Choosing moments to bound the energy of an acyclic C₁₄H₁₆ non-Kekulé diradical in the Hubbard model

The molecule is C₁₄H₁₆, with the SMILES [CH2]C=C(C=C)C(=C)C=CC(=C)C([CH2])=C. Its 14 carbons, numbered in that order, have one π orbital each, and the 13 bonds are 1–2–3–4–5, 6–7, 8–9–10–11, 12–13, 3–6, 6–8, 10–12 and 12–14. The Hamiltonian is H = −t Σ hᵢⱼ + U Σ nᵢ↑nᵢ↓, where hᵢⱼ = Σσ (c†ᵢσ cⱼσ + h.c.) hops along a bond. Here t = 1 and U = 4, so energies are in units of t.

E₀ is the lowest energy of this finite lattice model with 14 π electrons. Which of 10 families of constraints raise a lower bound on it most cheaply?

Bounds are rounded outwards (lower ones down, upper ones up). Unless stated otherwise, gaps and percentages come from the printed numbers.

The Hückel levels are ±2.189, ±2, ±1.414, ±1 (twice), ±0.457 and 0 (twice), so 14 free electrons leave an open shell, with two in the two orbitals at 0, at a total of −16.12. With the interaction, the best determinant found, with Sᶻ = 1, gives E₀ ≤ −6.0134, and a matrix-product state of bond dimension 200 gives E₀ ≤ −7.3415. Their difference, 1.3281, serves as the correlation energy.

A ground state makes the matrix ⟨A†B⟩ positive semidefinite for A, B in any list of operators, and has ⟨A†(Σnᵢ − 14)⟩ = 0, so the least ⟨H⟩ under these conditions is a lower bound. The first list has 1, cᵢσ, nᵢ, nᵢ↑nᵢ↓, cᵢ↑cᵢ↓, the spins Sᵢ and their adjoints. Averaging over spin rotations, particle–hole conjugation and the four permutations of the atoms that preserve H leaves 278 unknown moments, and the bound is −16.1200, which up to rounding is no better than dropping the interaction. No state has the optimal moments found. They make atom 12 empty, single and double with probabilities p₀ = 0.000, p₁ = 1.000 and p₂ = 0.000, for which Cauchy–Schwarz limits √(⟨h₁₀,₁₂⟩² + ⟨h₁₂,₁₃⟩² + ⟨h₁₂,₁₄⟩²) to √(8p₁)(√p₀ + √p₂) = 0.00, yet they have √(0.696² + 1.323² + 1.323²) = 2.00.

At atom 3 the equations of motion are
  [c₃↑, H] = −c₂↑ − c₄↑ − c₆↑ + 4n₃↓c₃↑,
  [n₃↓c₃↑, H] = 4n₃↓c₃↑ − (n₃↓c₂↑ − S⁻₃c₂↓ + c†₂↓c₃↑c₃↓) − (n₃↓c₄↑ − S⁻₃c₄↓ + c†₄↓c₃↑c₃↓) − (n₃↓c₆↑ − S⁻₃c₆↓ + c†₆↓c₃↑c₃↓).
They suggest some of these 10 candidates, each taken together with adjoints, spin-rotated images and i ↔ j:
- Hubbard operators: nᵢ↓cᵢ↑ on the 14 atoms
- bond hops: c†ᵢσ cⱼσ′ on the 13 bonds
- spin-dressed electrons: Sᶻᵢcⱼ↑ + S⁻ᵢcⱼ↓ on the 13 bonds
- charge-dressed electrons: nᵢcⱼ↑ on the 13 bonds
- assisted hops: Σσ (nᵢ,−σ − ½)c†ᵢσ cⱼσ on the 13 bonds
- spin-dressed Hubbard operators: Sᶻᵢ(nⱼ↓ − ½)cⱼ↑ + S⁻ᵢ(nⱼ↑ − ½)cⱼ↓ on the 13 bonds
- distant spin dressings: Sᶻᵢcₖ↑ + S⁻ᵢcₖ↓ on the 16 pairs i, k two bonds apart
- distant pair dressings: c†ₖ↓cᵢ↑cᵢ↓ on the 16 pairs i, k two bonds apart
- three-site density matrices: ρ ⪰ 0 on the 16 connected triples
- four-site density matrices: ρ ⪰ 0 on the 21 connected sets of four

Each round tries every candidate left. The table gives the share of the remaining gap that it closes, and in brackets the moments that it adds. Of those that close at least 2% and a third of the round's largest share, the best per added moment is kept. A row ends when its family is kept, and too large means over 3500 moments. We stop after six rounds. Figures for sets whose bounds aren't printed use unrounded values.

candidate | round 1 | round 2 | round 3 | round 4 | round 5 | round 6
Hubbard operators | 86% (84)
bond hops | 86% (278) | 11% (278) | 19% (265) | 7% (215) | 0.1% (215) | 1% (215)
spin-dressed electrons | 0% (189) | 56% (274)
charge-dressed electrons | 66% (189) | 18% (274) | 4% (416) | 13% (355) | 6% (497) | 10% (658)
assisted hops | 51% (562) | 0% (552) | 0% (552) | 1% (428) | 0.1% (428) | 0% (428)
spin-dressed Hubbard operators | 0% (213) | 29% (274) | 26% (405) | 32% (355)
distant spin dressings | 0% (250) | 32% (362) | 54% (567) | 20% (543) | 28% (704)
distant pair dressings | 0% (269) | 2% (381) | 1% (588) | 4% (540) | 4% (701) | 4% (999)
three-site density matrices | 79% (452) | 30% (418) | 45% (357)
four-site density matrices | too large | too large | too large | too large | too large | too large

round | added | moments | largest block | seconds for the kept set | E₀ ≥ | gap/correlation energy
1 | Hubbard operators | 362 | 22 | 0.2 | −8.6050 | 95%
2 | spin-dressed electrons | 636 | 42 | 0.7 | −7.8935 | 42%
3 | three-site density matrices | 993 | 42 | 3.3 | −7.6425 | 23%
4 | spin-dressed Hubbard operators | 1348 | 62 | 4.9 | −7.5476 | 16%
5 | distant spin dressings | 2052 | 86 | 12 | −7.4903 | 11%
6 | charge-dressed electrons | 2710 | 106 | 26 | −7.4757 | 10%

The spin-dressed electrons work together with the Hubbard operators: they raise the bound by under 0.001 in round 1, but by 0.7115 in round 2. Once the Hubbard operators are in, the gain from bond hops falls from 7.538 to 0.138. Leaving one family out of the final set multiplies its gap by 3.0 (Hubbard operators), 1.94 (spin-dressed electrons), 1.26 (three-site density matrices), 1.54 (spin-dressed Hubbard operators), 1.45 (distant spin dressings) and 1.11 (charge-dressed electrons).

Here are some uncertified moments of the optima found, beside the symmetry-averaged trial state's. Spin correlations are left out where the energy needn't fix them yet.

moment | round 1 | round 2 | round 6 | trial state
⟨n₁↑n₁↓⟩ | 0.060 | 0.065 | 0.068 | 0.069
⟨n₂↑n₂↓⟩ | 0.096 | 0.097 | 0.101 | 0.101
⟨n₃↑n₃↓⟩ | 0.100 | 0.109 | 0.117 | 0.112
⟨n₆↑n₆↓⟩ | 0.113 | 0.115 | 0.121 | 0.120
⟨n₇↑n₇↓⟩ | 0.050 | 0.058 | 0.062 | 0.066
⟨h₁₂⟩ | 1.235 | 1.202 | 1.203 | 1.224
⟨h₂₃⟩ | 0.910 | 0.868 | 0.839 | 0.796
⟨h₃₆⟩ | 0.806 | 0.804 | 0.809 | 0.758
⟨h₆₇⟩ | 1.098 | 1.070 | 1.066 | 1.123
⟨h₆₈⟩ | 0.890 | 0.812 | 0.769 | 0.696
⟨S₁·S₂⟩ | – | −0.497 | −0.479 | −0.494
⟨S₂·S₃⟩ | – | −0.300 | −0.243 | −0.215
⟨S₃·S₆⟩ | – | −0.270 | −0.212 | −0.187
⟨S₆·S₇⟩ | – | −0.417 | −0.384 | −0.418

The mean occupations per one-electron orbital, each rounded on its own, are:

level | round 1 | round 2 | round 6 | trial state
−2.189 | 1.910 | 1.860 | 1.852 | 1.841
−2.000 | 1.894 | 1.847 | 1.838 | 1.822
−1.414 | 1.817 | 1.786 | 1.777 | 1.761
−1.000 | 1.707 | 1.704 | 1.688 | 1.686
−0.457 | 1.416 | 1.506 | 1.514 | 1.542
0.000 | 1.000 | 1.000 | 1.000 | 1.000
0.457 | 0.584 | 0.494 | 0.486 | 0.458
1.000 | 0.293 | 0.296 | 0.312 | 0.314
1.414 | 0.184 | 0.214 | 0.223 | 0.239
2.000 | 0.106 | 0.153 | 0.162 | 0.178
2.189 | 0.090 | 0.140 | 0.148 | 0.159

With the multipliers checked in interval arithmetic, the families kept give −7.4757 ≤ E₀ ≤ −7.3415. For other values of U, here is the bracket with the first list and Hubbard operators, and the share of it that one more family closes. Families that would need 1800 moments or more in the original model are left out.

U | 1 | 2 | 8 | 16
E₀ ≤ | −12.722 | −10.677 | −4.213 | −2.196
E₀ ≥ | −13.475 | −11.441 | −5.534 | −3.094
bond hops | 1% | 6% | 9% | 5%
spin-dressed electrons | 30% | 59% | 57% | 60%
charge-dressed electrons | 8% | 18% | 19% | 17%
assisted hops | 0% | 0% | 0% | 0%
spin-dressed Hubbard operators | 8% | 22% | 50% | 62%
distant spin dressings | 25% | 43% | 22% | 11%
distant pair dressings | 7% | 7% | 1% | 0.1%
three-site density matrices | 15% | 28% | 37% | 43%